Testing the textbook uncertainty estimate for a three-term power-law potential in three dimensions

(a) A particle in three dimensions has H = −∇² + V with V = r − 6/r + 8/r² (ħ²/2m = 1). E₀ is its lowest energy with angular momentum ℓ = 3. The kinetic energy here is at least (81/4)/⟨r²⟩. Let C be the minimum over s > 0 of F = 81/(4s²) + V(s). Prove or refute the claim E₀ ≥ C.
(b) As in (a), with V = 2r − 6/r + 8/r².
(c) As in (a), with V = 4r − 6/r + 8/r².

Bounds, including those on C, are rounded outwards (lower ones down, upper ones up). Gaps and percentages come from the rounded numbers as printed.

(a) Writing ψ = r³Yf(r), with Y a spherical harmonic, makes f a radial function in 9 dimensions, with ∇²f = f″ + 8f′/r and weight r⁸.

Jensen's inequality would settle it if V were convex in r², but r and −6/r are concave in it. Here F = s − 6/s + 113/(4s²), and
  s²(F − 163/40) = s³ − 163s²/40 − 6s + 113/4 = (s − 10/3)²(s + 221/120) + (3/4)(s − 29/9)² ≥ 0
while F(10/3) = 10/3 − 9/5 + 1017/400 = 4891/1200 < 4.076. So C is at most that, and at least 163/40 = 4.075.

Take f = φ = r² e^(−2r), so that f′/φ = 2/r − 2. Averaging over the normalized φ², ⟨rⁿ⁺¹⟩/⟨rⁿ⟩ = (n + 13)/4, so ⟨1/r²⟩ = 4/33, ⟨1/r⟩ = 1/3 and ⟨r⟩ = 13/4. Then
  kinetic = ⟨4 − 8/r + 4/r²⟩ = 4 − 8/3 + 16/33 = 20/11
  potential = ⟨r − 6/r + 8/r²⟩ = 13/4 − 2 + 32/33 = 293/132
and E₀ ≤ 20/11 + 293/132 = 533/132 < 4.038. That is less than C, so the claim is false.

A valid lower bound. For real W(r), integrating ‖f′ + Wf‖² by parts gives H = A†A + U, with A = d/dr + W and U = V + div W − W², where div W = W′ + 8W/r (it is enough to treat f that vanish near r = 0). As A†A ≥ 0, E₀ ≥ inf U, and a number lies under U if the difference can be written with no negative term. With W = a, U = r − a² + (8a − 6)/r + 8/r², and inf U is largest near a = 1.29. For W = 3/2,
  div W = 12/r and W² = 9/4
  U = r − 9/4 + 6/r + 8/r²
  r²(U − 18/5) = r³ − 117r²/20 + 6r + 8 = (r − 10/3)²(r + 1/15) + (3/4)(r − 28/9)² ≥ 0
so E₀ ≥ 18/5 = 3.6.

So 3.600 ≤ E₀ ≤ 4.038, a gap of 14% of the height above the bottom of the well (3.08). Numerically (uncertified) E₀ ≈ 4.0147. On the same scale the lower bound misses it by 13%, and the upper by 0.76%. C ≈ 4.0757 lies above the numerical E₀ by 2.0% of that scale.

(b) Jensen's inequality would settle it if V were convex in r², but 2r and −6/r are concave in it. Here F = 2s − 6/s + 113/(4s²), and
  s²(F − 141/20) = 2s³ − 141s²/20 − 6s + 113/4 = (s − 11/4)²(2s + 3/4) + (16/5)(s − 85/32)² ≥ 0
while F(8/3) = 16/3 − 9/4 + 1017/256 = 5419/768 < 7.056. So C is at most that, and at least 141/20 = 7.05.

Take f = φ = r⁴ e^(−3r), so that f′/φ = 4/r − 3. Averaging over the normalized φ², ⟨rⁿ⁺¹⟩/⟨rⁿ⟩ = (n + 17)/6, so ⟨1/r²⟩ = 3/20, ⟨1/r⟩ = 3/8 and ⟨r⟩ = 17/6. Then
  kinetic = ⟨9 − 24/r + 16/r²⟩ = 9 − 9 + 12/5 = 12/5
  potential = ⟨2r − 6/r + 8/r²⟩ = 17/3 − 9/4 + 6/5 = 277/60
and E₀ ≤ 12/5 + 277/60 = 421/60 < 7.017. That is less than C, so the claim is false.

A valid lower bound. With W = a, U = 2r − a² + (8a − 6)/r + 8/r², and inf U is largest near a = 1.58. For W = 3/2,
  div W = 12/r and W² = 9/4
  U = 2r − 9/4 + 6/r + 8/r²
  r²(U − 32/5) = 2r³ − 173r²/20 + 6r + 8 = (r − 5/2)²(2r + 19/15) + (1/12)(r − 1)² ≥ 0
so E₀ ≥ 32/5 = 6.4.

So 6.400 ≤ E₀ ≤ 7.017, a gap of 14% of the height above the bottom of the well (4.44). Numerically (uncertified) E₀ ≈ 6.9939. On the same scale the lower bound misses it by 13%, and the upper by 0.52%. C ≈ 7.0525 lies above the numerical E₀ by 1.3% of that scale.

(c) Jensen's inequality would settle it if V were convex in r², but 4r and −6/r are concave in it. Here F = 4s − 6/s + 113/(4s²), and
  s²(F − 2977/250) = 4s³ − 2977s²/250 − 6s + 113/4 = 4s(s − 11/5)² + (1423/250)(s − 3170/1423)² + 83/28460 ≥ 0
while F(9/4) = 9 − 8/3 + 452/81 = 965/81 < 11.914. So C is at most that, and at least 2977/250 = 11.908.

Take f = φ = r^(9/2) e^(−4r), so that f′/φ = 9/(2r) − 4. Averaging over the normalized φ², ⟨rⁿ⁺¹⟩/⟨rⁿ⟩ = (n + 18)/8, so ⟨1/r²⟩ = 4/17, ⟨1/r⟩ = 8/17 and ⟨r⟩ = 9/4. Then
  kinetic = ⟨16 − 36/r + 81/(4r²)⟩ = 16 − 288/17 + 81/17 = 65/17
  potential = ⟨4r − 6/r + 8/r²⟩ = 9 − 48/17 + 32/17 = 137/17
and E₀ ≤ 65/17 + 137/17 = 202/17 < 11.883. That is less than C, so the claim is false.

A valid lower bound. With W = a, U = 4r − a² + (8a − 6)/r + 8/r², and inf U is largest near a = 1.93. For W = 2,
  div W = 16/r and W² = 4
  U = 4r − 4 + 10/r + 8/r²
  r²(U − 87/8) = 4r³ − 119r²/8 + 10r + 8 = 4r(r − 2)² + (9/8)(r − 8/3)² ≥ 0
so E₀ ≥ 87/8 = 10.875.

So 10.875 ≤ E₀ ≤ 11.883, a gap of 15% of the height above the bottom of the well (6.55). Numerically (uncertified) E₀ ≈ 11.8607. On the same scale the lower bound misses it by 15%, and the upper by 0.34%. C ≈ 11.9091 lies above the numerical E₀ by 0.74% of that scale.